Ground-state bootstrap of an anharmonic well in a magnetic field

A spinless particle of unit mass and charge moves in ℝ², with ħ = 1, in a uniform field B = 3 across the plane. H = ½(p − A)² + V, with A = ½B(−y, x) and
  V = 0.1x⁴ − 0.5y² + y⁴ − 0.1x²y² − 2y + y³.
Bound the ground energy E₀ on both sides.

Bounds, including those on V and trial energies, are rounded outwards (lower ones down, upper ones up). Widths, growth factors and percentages come from the printed numbers.

Expanded,
  H = 0.5p_x² + 0.5p_y² − 1.5xp_y + 1.5yp_x + 0.1x⁴ − 0.1x²y² + y⁴ + y³ + 1.125x² + 0.625y² − 2y.
Means are averaged over the symmetry x → −x with complex conjugation. The equations of motion are
  i[H, x] = p_x + 1.5y
  i[H, y] = p_y − 1.5x
  i[H, p_x] = 1.5p_y − 0.4x³ + 0.2xy² − 2.25x
  i[H, p_y] = −1.5p_x + 0.2x²y − 4y³ − 3y² − 1.25y + 2
and stationarity gives
  O = x: ⟨p_x⟩ + 1.5⟨y⟩ = 0
  O = p_y: −1.5⟨p_x⟩ + 0.2⟨x²y⟩ − 4⟨y³⟩ − 3⟨y²⟩ − 1.25⟨y⟩ + 2 = 0
  O = xy: ⟨xp_y⟩ + ⟨yp_x⟩ − 1.5⟨x²⟩ + 1.5⟨y²⟩ = 0
  O = xp_x: ⟨p_x²⟩ + 1.5⟨xp_y⟩ + 1.5⟨yp_x⟩ − 0.4⟨x⁴⟩ + 0.2⟨x²y²⟩ − 2.25⟨x²⟩ = 0
  O = yp_y: ⟨p_y²⟩ − 1.5⟨xp_y⟩ − 1.5⟨yp_x⟩ + 0.2⟨x²y²⟩ − 4⟨y⁴⟩ − 3⟨y³⟩ − 1.25⟨y²⟩ + 2⟨y⟩ = 0
No operator lowers the ground energy, so ⟨O†[H, O]⟩ ≥ 0:
  O = x − iy: −⟨xp_y⟩ + ⟨yp_x⟩ + 1.5⟨x²⟩ + 1.5⟨y²⟩ + 1 ≥ 0
  O = p_x + ip_y: −1.5⟨p_x²⟩ − 1.5⟨p_y²⟩ + 0.4⟨x³p_y⟩ + 0.2⟨x²yp_x⟩ − 0.2⟨xy²p_y⟩ − 4⟨y³p_x⟩ − 3⟨y²p_x⟩ + 2.25⟨xp_y⟩ − 1.25⟨yp_x⟩ + 2⟨p_x⟩ + 0.5⟨x²⟩ + 5.9⟨y²⟩ + 3⟨y⟩ + 1.75 ≥ 0
  O = p_x − ip_y: 1.5⟨p_x²⟩ + 1.5⟨p_y²⟩ − 0.4⟨x³p_y⟩ − 0.2⟨x²yp_x⟩ + 0.2⟨xy²p_y⟩ + 4⟨y³p_x⟩ + 3⟨y²p_x⟩ − 2.25⟨xp_y⟩ + 1.25⟨yp_x⟩ − 2⟨p_x⟩ + 0.5⟨x²⟩ + 5.9⟨y²⟩ + 3⟨y⟩ + 1.75 ≥ 0
  O = p_x − ix: −⟨p_x²⟩ + 1.5⟨xp_y⟩ − 1.5⟨yp_x⟩ − 0.4⟨x⁴⟩ + 0.2⟨x²y²⟩ − 1.65⟨x²⟩ − 0.1⟨y²⟩ + 1.625 ≥ 0
  O = p_y − iy: −⟨p_y²⟩ + 1.5⟨xp_y⟩ − 1.5⟨yp_x⟩ + 0.2⟨x²y²⟩ − 4⟨y⁴⟩ − 3⟨y³⟩ − 0.1⟨x²⟩ + 4.75⟨y²⟩ + 5⟨y⟩ + 1.125 ≥ 0
Products of x and p are Weyl-ordered.

The lowest Landau level and V ≥ −1.069, which a sum of squares proves, give E₀ ≥ 0.431. With mixed moments, H equals 1.04 + v†Gv, where the positive pivots of G's Gaussian elimination show that it is a sum of squares:
  v = (ip_y, p_x, y², x², y, ix, 1), G = [0.5, 0.3655, 0.4384, −0.01462, 0.9056, −0.75, −0.3428; 0.3655, 0.5, 0, 0, 0.75, −0.7061, 0; 0.4384, 0, 1, −0.05, 0.5, −0.4404, −0.6118; −0.01462, 0, −0.05, 0.1, 0, 0.0147, −0.05386; 0.9056, 0.75, 0.5, 0, 1.8486, −1.418, −0.5616; −0.75, −0.7061, −0.4404, 0.0147, −1.418, 1.23272, 0.3444; −0.3428, 0, −0.6118, −0.05386, −0.5616, 0.3444, 0.5717], pivots ≈ 0.50, 0.23, 0.17, 0.096, 0.0038, 7.0×10⁻⁴, 0.0070
So E₀ ≥ 1.04.

By themselves, squares O†O with O above weight 2 add nothing, since their leading terms can't cancel. They count in the rows that impose both ⟨O†O⟩ ≥ 0 and ⟨O†[H, O]⟩ ≥ 0. The weights are 1 for x and y and 2 for each momentum. The table has the least and greatest ⟨H⟩ that the constraints allow, for all O up to a weight, from exactly checked semidefinite duals. The width between them is relative to E₀ − min V ≈ 2.21.

constraints | free moments | lower | upper | width | seconds
squares only | 16 | 1.048 | none | — | 0.02
both, weight 2 | 13 | 1.048 | 1.93 | 0.40 | 0.04
both, weight 3 | 27 | 1.1387 | 1.168 | 0.013 | 0.1
both, weight 4 | 43 | 1.1402048 | 1.14048 | 1.2×10⁻⁴ | 0.5
both, weight 5 | 70 | 1.14021318 | 1.14021370 | 2.4×10⁻⁷ | 3

A trial state with 46 oscillator states a mode gives E₀ ≤ 1.14021321. With constraints left out at weight 3, each bound's distance from the opposite end of the best interval, [1.14021318, 1.14021321], grows by the factor in brackets:

restriction | lower | upper
momenta appear in no product | 1.126 (×9.4) | 1.92 (×28)
no O above weight 2 mixes variables | 1.1324 (×5.2) | 1.211 (×2.5)
⟨O†[H, O]⟩ ≥ 0 only to weight 2, stationarity kept | 1.048 (×61) | 1.93 (×28)
⟨O†O⟩ only to weight 2 | 1.049 (×60) | 1.85 (×26)

With ⟨H⟩ at most the trial state's energy, the constraints bound other means, beside uncertified values.

mean of | certified at weight 3 | an optimum with squares only
L = xp_y − yp_x | [0.674, 0.715] | 0.97
x² + y² | [0.912, 0.939] | 1.13
y | [0.4986, 0.5012] | 0.50
x² − y² | [0.111, 0.136] | 0.34
(x² + y²)² | [1.500, 1.538] | 1.43

The trial states (x + iy)ᵐ exp(−(x² + y²)/4v) have energies
  m = 0: 0.25/v + 1.75v + 3.2v² ≤ 1.632 at v = 0.27
  m = 1: 0.5/v − 1.5 + 3.5v + 9.6v² ≤ 1.975 at v = 0.25
At B = 0, weight 3 and a trial state put the ground energy in [0.5104, 0.5205], so the diamagnetic shift is in [0.6197, 0.6299]. Keeping the zero-field state adds B²⟨x² + y²⟩/8 ≈ 1.186, which is 88% above the shift's upper bound. In other fields, at weight 3:

B | E₀ | ⟨xp_y − yp_x⟩
1.5 | [0.695, 0.733] | [0.271, 0.354]
4.5 | [1.708, 1.735] | [1.09, 1.31]
6 | [2.345, 2.369] | [1.54, 1.84]